Ground state of a quantum graph with four independent loops and six Dirichlet ends

The wires are AB, AD, AK, BC, BD, BE, CI, DF, EI, FG, GH, HI, HJ, JK, CO, EO, FO, GO, JO, KO of length 1. On each, the Hamiltonian is −d²/dx². At an end marked O, ψ = 0. At the vertices A to K, ψ is continuous and its outgoing slopes add up to zero. Bound the lowest level λ₁.

Bounds are rounded outwards (lower ones down, upper ones up), and the tabulated energies are rounded up. Gaps come from the printed bounds.

The total length is 20, and every point has two routes to O that share no wire, so rearrangement onto an interval gives λ₁ ≥ π²/400 ≥ 0.0246.

The torsion function w solves −w″ = 1. Its vertex values, named after the vertices, obey Σ(own − neighbour's)/ℓ = Σℓ/2, summed over a vertex's wires, of lengths ℓ:

6A − 2B − 2D − 2K = 3
−A + 4B − C − D − E = 2
−2B + 6C − 2I = 3
−2A − 2B + 6D − 2F = 3
−2B + 6E − 2I = 3
−2D + 6F − 2G = 3
−2F + 6G − 2H = 3
−2G + 6H − 2I − 2J = 3
−2C − 2E − 2H + 6I = 3
−2H + 6J − 2K = 3
−2A − 2J + 6K = 3

So (A, B, C, D, E, F, G, H, I, J, K) = (313, 310, 233, 313, 233, 205, 191, 257, 278, 191, 205)/74.

wire | ℓ | w, with x from the first end | maximum | ∫w | ∫w²
AB | 1 | 313/74 + 17x/37 − x²/2 | 4.335 at x = 17/37 | 4.293 | 18.43
AD | 1 | 313/74 + x/2 − x²/2 | 4.355 at x = 1/2 | 4.313 | 18.60
AK | 1 | 313/74 − 71x/74 − x²/2 | 4.230 at A | 43/12 | 13.02
BC | 1 | 155/37 − 20x/37 − x²/2 | 155/37 at B | 3.752 | 14.17
BD | 1 | 155/37 + 20x/37 − x²/2 | 4.335 at x = 20/37 | 4.293 | 18.43
BE | 1 | 155/37 − 20x/37 − x²/2 | 155/37 at B | 3.752 | 14.17
CI | 1 | 233/74 + 41x/37 − x²/2 | 139/37 at I | 3.536 | 12.54
DF | 1 | 313/74 − 71x/74 − x²/2 | 4.230 at D | 43/12 | 13.02
EI | 1 | 233/74 + 41x/37 − x²/2 | 139/37 at I | 3.536 | 12.54
FG | 1 | 205/74 + 23x/74 − x²/2 | 2.819 at x = 23/74 | 2.759 | 7.62
GH | 1 | 191/74 + 103x/74 − x²/2 | 3.473 at H | 3.110 | 9.74
HI | 1 | 257/74 + 29x/37 − x²/2 | 3.780 at x = 29/37 | 3.698 | 13.68
HJ | 1 | 257/74 − 29x/74 − x²/2 | 3.473 at H | 3.110 | 9.74
JK | 1 | 191/74 + 51x/74 − x²/2 | 2.819 at x = 51/74 | 2.759 | 7.62
CO | 1 | 233/74 − 98x/37 − x²/2 | 3.149 at C | 1.658 | 3.58
EO | 1 | 233/74 − 98x/37 − x²/2 | 3.149 at E | 1.658 | 3.58
FO | 1 | 205/74 − 84x/37 − x²/2 | 2.770 at F | 1.468 | 2.80
GO | 1 | 191/74 − 77x/37 − x²/2 | 2.581 at G | 1.374 | 2.44
JO | 1 | 191/74 − 77x/37 − x²/2 | 2.581 at J | 1.374 | 2.44
KO | 1 | 205/74 − 84x/37 − x²/2 | 2.770 at K | 1.468 | 2.80

For a positive function, the least value of −w″/w is a lower bound (Barta), so λ₁ ≥ 1/max w ≥ 0.2296. As a trial state, w gives λ₁ ≤ ∫w/∫w² ≈ 59.08/201.0, at most 0.2940.

Grounding one more vertex (ψ = 0 there) gives a lowest level of at most λ₂. The new torsion function peaks at 2.853 for A, 2.466 for B, 3.314 for C, 2.853 for D, 3.314 for E, 3.452 for F, 3.818 for G, 3.596 for H, 3.405 for I, 3.818 for J and 3.452 for K. With B grounded it has A = 129/82, C = 99/82, D = 129/82, E = 99/82, F = 135/82, G = 153/82, H = 201/82, I = 87/41, J = 153/82, K = 135/82 and peaks on HI, so Barta gives λ₂ ≥ 0.405.

With more digits, the energy of w is 59.079/200.95 ≈ 0.2940, and its variance is 20/200.95 − 0.2940² ≈ 0.01309. Temple's bound is 0.2940 − 0.01309/(0.405 − 0.2940), so λ₁ ≥ 0.1760, no better than Barta's 0.2296. Each further step solves −v″ = w and replaces w by v. The table gives its energy and variance, and Temple's bound both with λ₂ ≥ 0.405 and with λ₂ ≥ 0.877, which an exact count of levels proves.

step | upper | variance | lower, with 0.405 | with 0.877 | smaller gap/upper | time so far
1 | 0.2940 | 0.01309 | 0.1760 | 0.2715 | 7.7% | <1 ms
2 | 0.29007 | 0.0001916 | 0.28840 | 0.28974 | 0.11% | 2 ms
3 | 0.289833 | 1.6×10⁻⁵ | 0.289694 | 0.289805 | 0.0097% | 4 ms
4 | 0.28980976 | 1.57×10⁻⁶ | 0.2897961 | 0.2898070 | 0.00095% | 7 ms